Making a bootstrap see the offset charge of a Cooper-pair box with Josephson energy −2 cos φ + 2 sin 4φ

An island has H = 4(n − g)² + V in units of e²/2C, with V = −2 cos φ + 2 sin 4φ and offset charge g = 0.1. The phase has period 2π, and n = −i d/dφ counts Cooper pairs, with no cut-off. Bound the ground energy E₀.

Bounds, including those on ε and the shift, are rounded outwards (lower ones down, upper ones up). Gaps and percentages come from the printed numbers.

The charging energy is 4n² − 0.8n + 0.04. With u = exp(iφ), n − g has the same commutators as n, so squares alone can't prove more than the ground energy at g = 0. But charges are integers, which makes P = n(n − 1) nonnegative.

The bound that ignores the offset is min ε, where ε is the local energy of any exp F at g = 0. Take
  F = 0.35 cos φ − 0.03 sin 4φ
  ∂F = −0.35 sin φ − 0.12 cos 4φ
  ε = −0.2738 − 0.6 cos φ + 0.245 cos 2φ + 0.168 sin 3φ + 0.08 sin 4φ − 0.168 sin 5φ − 0.0288 cos 8φ
A sum of squares proves ε ≥ −0.97, so E₀ ≥ −0.97. With more harmonics,
  F = 0.44 cos φ − 0.02 cos 2φ − 0.01 sin 3φ − 0.03 sin 4φ
  ε = −0.421 − 0.184 cos φ − 0.0048 sin φ + 0.0672 cos 2φ + 0.0336 sin 2φ − 0.0704 cos 3φ − 0.1488 sin 3φ + 0.0032 cos 4φ + 0.0272 sin 4φ − 0.2064 sin 5φ − 0.0018 cos 6φ + 0.0192 sin 6φ − 0.0144 cos 7φ − 0.0288 cos 8φ
Now ε ≥ −0.82, so E₀ ≥ −0.82.

Level L imposes ⟨O†O⟩ ≥ 0 on products of up to L of V's exponentials, or up to L − 1 and one charge, and ⟨O†PO⟩ ≥ 0 on products of up to L − 1. The duals are checked exactly. The gap is the distance to the best upper bound, relative to the shift E₀(g) − E₀(0) ≈ 0.0256.

L | free moments | lower bound without P | with P | gap | seconds
1 | 18 | −1.007 | −1.007 | 21 | 0.03
2 | 62 | −0.4884 | −0.4665 | 0.19 | 0.3
3 | 110 | −0.487289 | −0.461665 | 5.2×10⁻⁴ | 2
4 | 158 | −0.487287692 | −0.461651707 | 3.5×10⁻⁷ | 7

A trial state with |n| ≤ 30 gives E₀ ≤ −0.461651698. At g = 0, the last bound without P and a similar trial state put E₀(0) in [−0.487287692, −0.487287691], so the shift lies in [0.025635984, 0.025635994]. At level 2 the heaviest term with P is about 0.62 O†PO, with O ≈ 0.2 + i − 0.1iu − 0.2iu⁻¹, rounded to tenths and without any smaller terms.

kept at level 3 (selected cases) | lower bound | part of the full gain
no P | −0.48729 | 0%
only ⟨P⟩ ≥ 0 | −0.48729 | 0%
⟨O†PO⟩ with up to one exponential | −0.46514 | 86.5%
everything | −0.46167 | 100%

The last optimum without P has ⟨n⟩ = g and ⟨n(n − 1)⟩ = 0.014, so ⟨P⟩ ≥ 0 by itself doesn't exclude it.

As the offset varies:

g | E₀, from level 3 and a trial state
0.2 | [−0.389301, −0.389282]
0.3 | [−0.286307, −0.286281]
0.4 | [−0.187111, −0.187083]
0.5 | [−0.143869, −0.143842]